Frustrating spins 1/2 on a truncated tetrahedron

All 12 sites have spin s = 1/2. H = Σ J Sᵢ·Sⱼ over 18 bonds:
J = 2 on 1–12, 2–3, 3–4, 5–6, 5–7, 8–10, 9–10, 11–12
J = 1 on 3–9, 4–5, 6–12, 10–11
J = x on 1–2, 1–11, 2–4, 6–7, 7–8, 8–9
As x rises from 0, bound the first point x* at which the ground state's total spin changes.

Bounds are rounded outwards (lower ones down, upper ones up), and the intercepts and slopes of the states' lines are rounded up. Percentages come from the printed bounds.

Write H = A + xB. For x ≤ 0, Lieb–Mattis applies to the sublattices {1,2,4,6,7,8,9,11} and {3,5,10,12}, of spins 8×1/2 = 4 and 4×1/2 = 2, so S = 2. Let E be the lowest energy with S = 2, and F that of the other 6 sectors. Certified diagonalization (<0.1 s) gives, at x = 0:
S | multiplets | energy ≥ | slope ⟨B⟩ ≤
0 | 132 | −8.155 | 0.367
1 | 297 | −8.199 | 0.729
2 | 275 | −8.490 | 1.242
3 | 154 | −5.635 | 1.373
4 | 54 | −2.435 | 1.412
5 | 11 | 1.177 | 1.473
The one sector left out has energy ≥ 4.999.

Split B into solvable pieces, with S(…) summing spins:
  0.5 S₁·S(2,11) ≥ −0.5×(1/2)×(1 + 1) = −0.5; likewise S₂·S(1,4), S₇·S(6,8) and S₈·S(7,9)
  0.5 S₁·S₁₁ ≥ −0.5×(1/2)×(1/2 + 1) = −0.375; likewise S₂·S₄, S₆·S₇ and S₈·S₉
Pairs in several pieces get their full J: 2×0.5 = 1 on 1–2, 1–11 (and pairs equivalent by symmetry). So B ≥ −4×0.5 − 4×0.375 = −3.5. By Weyl, F ≥ −8.199 − 3.5x while E's state at x = 0 gives E ≤ −8.489 + 1.242x, so x* ≥ 0.29/4.742 ≥ 0.0611.

E and F are concave, so they lie above their chords and below their states' lines ⟨A⟩ + x⟨B⟩. The spin holds while one of E's lines is under F's chords, and has changed once one of F's lines is under E's chords. A coarse scan first finds the spin changed at x = 0.5, so start there.
x = 0.5: E ≥ −7.891 with line −8.462 + 1.145x, and F ≥ −8.036 (S = 0) with line −8.068 + 0.066x.
  −8.462 + 1.145x minus F's chord is −0.263 at 0 and 0.1465 at 0.5, so x* ≥ 0.5×0.263/0.4095 ≥ 0.321.
  −8.068 + 0.066x minus E's chord is 0.422 at 0 and −0.144 at 0.5, so x* ≤ 0.5×0.422/0.566 ≤ 0.373.
x = 0.35: E ≥ −8.065 with line −8.478 + 1.181x, and F ≥ −8.055 (S = 0) with line −8.119 + 0.184x.
  [0, 0.35] is safe: at worst, at 0.35, −8.064 < −8.055.
  −8.478 + 1.181x minus F's chord is −0.00965 at 0.35 and 0.1485 at 0.5, so x* ≥ 0.35 + 0.15×0.00965/0.15815 ≥ 0.3591.
  −8.119 + 0.184x minus E's chord is 0.0104 at 0.35 and −0.136 at 0.5, so x* ≤ 0.35 + 0.15×0.0104/0.1464 ≤ 0.3607.
x = 0.361: E ≥ −8.052 with line −8.4772 + 1.1782x, and F ≥ −8.053 (S = 0) with line −8.1164 + 0.176x.
  −8.4772 + 1.1782x minus F's chord is −0.00983 at 0.35 and 0.0011302 at 0.361, so x* ≥ 0.35 + 0.011×0.00983/0.0109602 ≥ 0.3598.
  −8.1164 + 0.176x minus E's chord is 0.0102 at 0.35 and −0.000864 at 0.361, so x* ≤ 0.35 + 0.011×0.0102/0.011064 ≤ 0.3602.

So 0.3598 ≤ x* ≤ 0.3602. The width is 0.11% of the lower end, and Weyl's bound reached 17% of that end. To first order in x, S = 0 would cross at (−8.155 + 8.49)/(1.242 − 0.367) ≈ 0.383. Classical spins start to cant near 0.323. Further diagonalization finds a ground state with S = 0 at x = 0.361, 0.5, 1, 1.5, 2, 3, 5 and 10.